Ising model on the rectangular lattice, with J₁, J₂, J₃, W₁, W₂ and h

The infinite rectangular lattice consists of the integer points (x, y), with metric R² = x² + 2y². Each site has a spin σ = ±1, and H = Σ J σᵢσⱼ + Σ W σᵢσⱼσₖ − Σ h σᵢ, counting each pair once, with couplings labelled by symmetry class. W₁ acts on every image of the right triangle (0,0), (1,0), (0,1) (4 per site). W₂ acts on every image of the straight row (0,0), (1,0), (2,0) (1 per site).

class | R² | example | pairs per site
1 | 1 | (0,0) to (1,0) | 1
2 | 2 | (0,0) to (0,1) | 1
3 | 3 | (0,0) to (1,1) | 2

Bound the ground-state energy per site, E₀, for (J₁, J₂, J₃, W₁, W₂, h) = (6, −3, −1, −1, 1, 5), (3, 1, −1, 1, −1, 9), (3, −2, 1, 1, 1, 4), (8, −2, −4, 4, 3, 20) and (−4, 4, −1, 1, 2, 7).

With spatial averages M = ⟨σ⟩, C = ⟨σᵢσⱼ⟩ and T = ⟨σᵢσⱼσₖ⟩, the energy per site is E = J₁C₁ + J₂C₂ + 2J₃C₃ + 4W₁T₁ + W₂T₂ − hM. An inequality that holds in every state of a small cluster can be averaged over all the cluster's symmetry images. That makes it a linear constraint on these moments in any configuration, periodic or not. Below, a, b, c, … are the values on a cluster's sites, in order, and brackets give the classes of their pairs. Each step adds a constraint that the last optimum violates, and minimizes E again. The steps were picked from a wider search, with the final certificate known.

For (6, −3, −1, −1, 1, 5), E = −5M + 6C₁ − 3C₂ − 2C₃ − 4T₁ + T₂. Term by term, E ≥ −21 at the moments (M, C₁, C₂, C₃, T₁, T₂) = (1, −1, 1, 1, 1, −1).
On the pair a (0,0), b (1,0) [in class 1], L₁ = ⟨(1−a)(1−b)⟩ = 1 − 2M + C₁ ≥ 0. It was −2 at the last optimum; now linear programming gives E ≥ −16 at (0, −1, 1, 1, 1, −1).
On the right triangle a (0,0), b (1,0), c (0,1) [ab in class 1; ac in 2; bc in 3], ⟨(a+b−c)²⟩ = 3 + 2C₁ − 2C₂ − 2C₃ ≥ 1, as the sum is odd, so L₂ = 1 + C₁ − C₂ − C₃ ≥ 0. It was −2; now E ≥ −12 at (0, −1, 1, −1, 1, −1).
On (0,0), (1,0), (0,1) [ab in 1; ac in 2; bc in 3; abc in T₁], L₃ = ⟨(1+a)(1+b)(1−c)⟩ = 1 + M + C₁ − C₂ − C₃ − T₁ ≥ 0. It was −1; now E ≥ −29/3 at (1/3, −1/3, 1, −1, 1, −1).
On the sites of L₃, L₄ = ⟨(1−a)(1−b)(1−c)⟩ = 1 − 3M + C₁ + C₂ + C₃ − T₁ ≥ 0. It was −4/3; now E ≥ −9 at (1, 1, 1, 1, 1, −1).
On (0,0), (1,0), (2,0), add these lines, whose means follow the arrows:
  −(a + c) → −2M
  −(ab + bc) → −2C₁
  2abc → 2T₂
Over 2³ states the least sum is −2, so L₅ = 1 − M − C₁ + T₂ ≥ 0. It was −2; now E ≥ −25/3 at (1/3, −1/3, 1, −1/3, 1/3, −1).
The certificate is E + 25/3 = (7/3)L₁ + 3L₃ + L₄ + (1/3)L₅ + (1 − C₂) + (2/3)(1 + T₂), in which no term is negative. From above, a search of periodic cells suggests σ = −1 only where x ≡ 0 mod 3 (3-site cell). Per cell 2 of 3, 0 of 3 and 4 of 6 pairs are antiparallel, which matches the optimum, so E₀ = −25/3.
Relative to the ordering energy (a uniformly random configuration’s energy minus this one’s), 25/3, the gap went 152%, 92%, 44%, 16%, 8.0%, 0, and dropping one constraint reopens it to 24% (L₃), 16% (L₄) or 8.0% (L₅). Dropping just L₁ costs nothing. For general couplings the multipliers are (J₁ − 4J₃ + 8W₁ + h)/3 on L₁, −J₃ − 2W₁ on L₃, J₃ − 2W₁ on L₄, (h − 2J₁ − 4J₃ − 4W₁)/3 on L₅, 2J₃ − J₂ on (1 − C₂) and (2J₁ + 4J₃ + 4W₁ + 3W₂ − h)/3 on (1 + T₂). Varying h alone, the proof holds for 4 ≤ h ≤ 7. Above 7 the structure is beaten by σ = +1 everywhere, with moments (1, 1, 1, 1, 1, 1).

For (3, 1, −1, 1, −1, 9), E = −9M + 3C₁ + C₂ − 2C₃ + 4T₁ − T₂. With L₁ to L₅, E ≥ −14 at (1, 1, −1, 1, −1, 1).
On (0,0), (0,1) [in class 2], L₆ = ⟨(1−a)(1−b)⟩ = 1 − 2M + C₂ ≥ 0. It was −2; now E ≥ −12 at (1, 1, 1, 1, −1, 1).
On the sites of L₃, L₇ = ⟨(1−a)(1−b)(1+c)⟩ = 1 − M + C₁ − C₂ − C₃ + T₁ ≥ 0. It was −2; now E ≥ −9 at (0, −1, −1, 0, −1, 1).
On the sites of L₅, add:
  −(a + c) → −2M
  ab + bc → 2C₁
  −2abc → −2T₂
Over 2³ states the least sum is −2, so L₈ = 1 − M + C₁ − T₂ ≥ 0. It was −1; now E ≥ −8 at (1, 1, 1, −1, −1, 1).
On (0,0), (1,1) [in class 3], L₉ = ⟨(1−a)(1−b)⟩ = 1 − 2M + C₃ ≥ 0. It was −2, but (1/2, 1/2, 0, 0, −1, 1) still reaches −8.
On the sites of L₃, L₁₀ = ⟨(1−a)(1+b)(1−c)⟩ = 1 − M − C₁ + C₂ − C₃ + T₁ ≥ 0. It was −1, but (1/3, −1/3, −1/3, −1/3, −1, 1/3) still reaches −8.
On the rectangle a (0,0), b (1,0), c (0,1), d (1,1) [ab, cd in 1; ac, bd in 2; ad, bc in 3], ⟨(a+b+c+d−1)²⟩ = 5 − 8M + 4C₁ + 4C₂ + 4C₃ ≥ 1, so L₁₁ = 1 − 2M + C₁ + C₂ + C₃ ≥ 0. It was −2/3; now E ≥ −7 at (1/2, 0, 0, 0, −1/2, 1/2).
The certificate is E + 7 = (9/4)L₇ + L₈ + (1/2)L₉ + (7/4)L₁₀ + (3/2)L₁₁. Take σ = −1 only where 2x + y ≡ 0 mod 4 (4-site cell). Per cell 2 of 4, 2 of 4 and 4 of 8 pairs are antiparallel, which matches the optimum, so E₀ = −7.
Relative to the ordering energy, 7, the gap went 100%, 71%, 29%, 14%, 14%, 14%, 0, and dropping one constraint reopens it to 26% (L₇), 7.1% (L₈), 14% (L₉), 14% (L₁₀) or 14% (L₁₁). For general couplings the multipliers are (W₂ + h − 4J₃ − 12W₁)/2 on L₁, (2J₁ − 2J₂ + 4J₃ + 28W₁ + W₂ − h)/8 on L₇, −W₂ on L₈, (4J₃ + 4W₁ + h − 2J₁ − 2J₂ − W₂)/4 on L₉, (2J₂ + 4W₁ + h − 2J₁ − 4J₃ − W₂)/8 on L₁₀ and (2J₁ + 2J₂ + 4J₃ + 12W₁ + W₂ − h)/4 on L₁₁. Varying J₃ alone, the proof holds for −3/2 ≤ J₃ ≤ −1. Below −3/2 the structure is beaten by σ = −1 only where x + y ≡ 0 mod 2 (2-site cell), with moments (0, −1, −1, 1, 0, 0).

For (3, −2, 1, 1, 1, 4), E = −4M + 3C₁ − 2C₂ + 2C₃ + 4T₁ + T₂. With L₁ to L₁₁, E ≥ −19/2 at (0, −1/2, 1/2, −1, −1, −1).
On the sites of L₃, L₁₂ = ⟨(1+a)(1−b)(1−c)⟩ = 1 − M − C₁ − C₂ + C₃ + T₁ ≥ 0. It was −1; now E ≥ −28/3 at (−1/3, −1, 1/3, −1, −1, −1).
On the sites of L₂, (a+b+c)² ≥ 1 gives L₁₃ = 1 + C₁ + C₂ + C₃ ≥ 0. It was −2/3; now E ≥ −8 at (0, −1, 1, −1, 0, −1).
On the sites of L₅, add:
  a + c → 2M
  ab + bc → 2C₁
  2abc → 2T₂
Over 2³ states the least sum is −2, so L₁₄ = 1 + M + C₁ + T₂ ≥ 0. It was −1; now E ≥ −7 at (0, −1, 1, −1, 0, 0).
The certificate is E + 7 = 2L₇ + (1/2)L₁₁ + 2L₁₂ + (3/2)L₁₃ + L₁₄. Take σ = −1 only where x ≡ 0 mod 2 (2-site cell). Per cell 2 of 2, 0 of 2 and 4 of 4 pairs are antiparallel, which matches the optimum, so E₀ = −7.
Relative to the ordering energy, 7, the gap went 36%, 33%, 14%, 0, and dropping one constraint reopens it to 29% (L₇), 4.8% (L₁₁), 29% (L₁₂), 14% (L₁₃) or 14% (L₁₄). The simpler choice of σ = +1 everywhere has moments (1, 1, 1, 1, 1, 1), so the certificate's nonzero terms are L₁₁ = 2, L₁₃ = 4 and L₁₄ = 4, and it lies (1/2)·2 + (3/2)·4 + 4 = 11 above the lower bound.

For (8, −2, −4, 4, 3, 20), E = −20M + 8C₁ − 2C₂ − 8C₃ + 16T₁ + 3T₂. With L₁ to L₁₄, E ≥ −113/5 at (1/5, −1/5, −1/5, −1/5, −1, −1).
On a (−1,0), b (0,0), c (1,0), d (0,1), add:
  ad + cd → 2C₃
  abd + bcd → 2T₁
  2abc → 2T₂
Over 2⁴ states the least sum is −2, so L₁₅ = 1 + C₃ + T₁ + T₂ ≥ 0. It was −6/5; now E ≥ −59/3 at (1/3, −1/3, −1/3, 1/3, −1/3, −1).
The certificate is E + 59/3 = (2/9)L₅ + (28/3)L₇ + (38/9)L₁₀ + (28/9)L₁₁ + (22/9)L₁₅ + (1/3)(1 + T₂). Take σ = −1 only where x − y ≡ 0 mod 3 (3-site cell). Per cell 2 of 3, 2 of 3 and 2 of 6 pairs are antiparallel, which matches the optimum, so E₀ = −59/3.
Relative to the ordering energy, 59/3, the gap went 15%, 0, and dropping one constraint reopens it to 51% (L₇), 27% (L₁₀), 6.8% (L₁₁) or 15% (L₁₅). Dropping just L₅ costs nothing. As C₃ = 1/3 + (2/9)L₅ − (1/6)L₇ − (5/18)L₁₀ + (1/9)L₁₁ + (4/9)L₁₅ − (2/3)(1 + T₂), any configuration within ε of E₀ has 1/3 − 2ε ≤ C₃ ≤ 1/3 + ε.

For (−4, 4, −1, 1, 2, 7), E = −7M − 4C₁ + 4C₂ − 2C₃ + 4T₁ + 2T₂. With L₁ to L₁₅, E ≥ −13/2 at (1/2, 0, 0, 0, −1/2, −1/2).
The certificate is E + 13/2 = (19/12)L₅ + (1/8)L₇ + (10/3)L₁₀ + (11/12)L₁₁ + (1/8)L₁₂ + (5/12)L₁₅. Take σ = −1 only where x + 2y ≡ 0 mod 4 (4-site cell). Per cell 2 of 4, 2 of 4 and 4 of 8 pairs are antiparallel, which matches the optimum, so E₀ = −13/2.
Relative to the ordering energy, 13/2, dropping one constraint reopens the gap to 18% (L₅), 115% (L₁₀) or 7.7% (L₁₅). Dropping just L₇, L₁₁ or L₁₂ costs nothing. As T₂ = −1/2 + (7/12)L₅ + (1/8)L₇ − (1/6)L₁₀ − (1/12)L₁₁ − (3/8)L₁₂ + (5/12)L₁₅, any configuration within ε of E₀ has −1/2 − 3ε ≤ T₂ ≤ −1/2 + ε.

The searches whose results were kept took 0.8 s.